A particle in a convex octagon

The vertices are A(1, 0), B(4, 1), C(6, 2), D(7, 5), E(5, 6), F(4, 6), G(1, 5) and H(0, 1). Bound the lowest eigenvalue λ of the continuum −∇² with hard walls.

Bounds are rounded outwards (lower ones down, upper ones up), and mean energies are rounded up. Gaps and errors come from the printed bounds.

Each side has a linear function d that vanishes on it, and a point's distance from it is d/|∇d|.

side | function | length | value at (3, 3) | length/distance
AB | d₁ = 3y + 1 − x | √10 | 7 | 10/7
BC | d₂ = 2y + 2 − x | √5 | 5 | 1
CD | d₃ = y + 16 − 3x | √10 | 10 | 1
DE | d₄ = 17 − x − 2y | √5 | 8 | 5/8
EF | d₅ = 6 − y | 1 | 3 | 1/3
FG | d₆ = x + 14 − 3y | √10 | 8 | 5/4
GH | d₇ = 4x + 1 − y | √17 | 10 | 17/10
HA | d₈ = x + y − 1 | √2 | 5 | 2/5

The area is S = 28, the perimeter P = 20.496, and the last column adds up to Q = 7.7369. As d₁ + d₆ = 15, the inradius is R ≤ 15/(√10 + √10) ≤ 2.372. With j = 2.4048255… the first zero of J₀, the classical inequalities for convex regions give:

name | inequality | bound
Hersch | λ ≥ (π/2R)² | 0.4385
Makai | λ ≥ (πP/4S)² | 0.3305
Faber–Krahn | λ ≥ πj²/S | 0.6488
Pólya–Szegő | λ ≤ j²Q/2S | 0.7990
Pólya | λ ≤ (πP/2S)² | 1.323

Next, |∇ψ|² = (∂yψ)² + (∂xψ)². The longest chords in these directions are 5×(0, 1) (between G and A) and 6×(1, 0) (between G and D). On a chord t×v, the squared derivative along v costs at least π²/t², so λ ≥ π²(1/25 + 1/36) ≥ 0.6689.

Barta's bound is the infimum of −∇²φ/φ for a positive φ. With φ = d₁^0.7 d₂^0.3 d₃^0.5 d₄^0.5 d₅^0.3 d₆^0.5 d₇^0.7 d₈^0.6 that ratio is

2.1/d₁² + 1.05/d₂² + 2.5/d₃² + 1.25/d₄² + 0.21/d₅² + 2.5/d₆² + 3.57/d₇² + 0.48/d₈² − 2.94/(d₁d₂) − 4.2/(d₁d₃) + 3.5/(d₁d₄) + 1.26/(d₁d₅) + 7/(d₁d₆) + 6.86/(d₁d₇) − 1.68/(d₁d₈) − 1.5/(d₂d₃) + 0.9/(d₂d₄) + 0.36/(d₂d₅) + 2.1/(d₂d₆) + 2.52/(d₂d₇) − 0.36/(d₂d₈) − 0.5/(d₃d₄) + 0.3/(d₃d₅) + 3/(d₃d₆) + 9.1/(d₃d₇) + 1.2/(d₃d₈) − 0.6/(d₄d₅) − 2.5/(d₄d₆) + 1.4/(d₄d₇) + 1.8/(d₄d₈) − 0.9/(d₅d₆) − 0.42/(d₅d₇) + 0.36/(d₅d₈) − 4.9/(d₆d₇) + 1.2/(d₆d₈) − 2.52/(d₇d₈).

Exact Bernstein coefficients on 19 triangles show it to be at least 0.546. At (3.2, 3.3), where d = (7.7, 5.4, 9.7, 7.2, 2.7, 7.3, 10.5, 5.5), it is 0.5475. This bound is below Faber–Krahn's.

Crouzeix–Raviart elements prove λ₂ ≥ 1.47, so Temple's bound is mean − variance/(1.47 − mean). The trial states are d₁d₂d₃d₄d₅d₆d₇d₈ times a polynomial. The mean energy and variance below belong to the polynomial that is best for Temple, and Rayleigh's upper bound has its own.

degree | terms | mean | variance | Temple | Rayleigh | gap/Rayleigh | time
0 | 1 | 0.8546 | 0.584 | no bound | 0.8546 | – | 7 ms
1 | 3 | 0.8602 | 0.563 | no bound | 0.8412 | – | 9 ms
2 | 6 | 0.8291 | 0.50884 | 0.0351 | 0.7713 | 95% | 10 ms
4 | 15 | 0.8299 | 0.4246 | 0.1665 | 0.7465 | 78% | 20 ms
6 | 28 | 0.8391 | 0.3545 | 0.2772 | 0.7375 | 62% | 30 ms
8 | 45 | 0.8435 | 0.31315 | 0.3436 | 0.7335 | 53% | 60 ms

Lehmann–Goerisch with 1091 quintic finite-element functions gives 0.7294248 ≤ λ ≤ 0.7294260. Measured from the latter, Temple's error at degree 8 is about 95 times Rayleigh's. At B, with 171.9°, ψ grows as r^1.05, but these polynomials as r².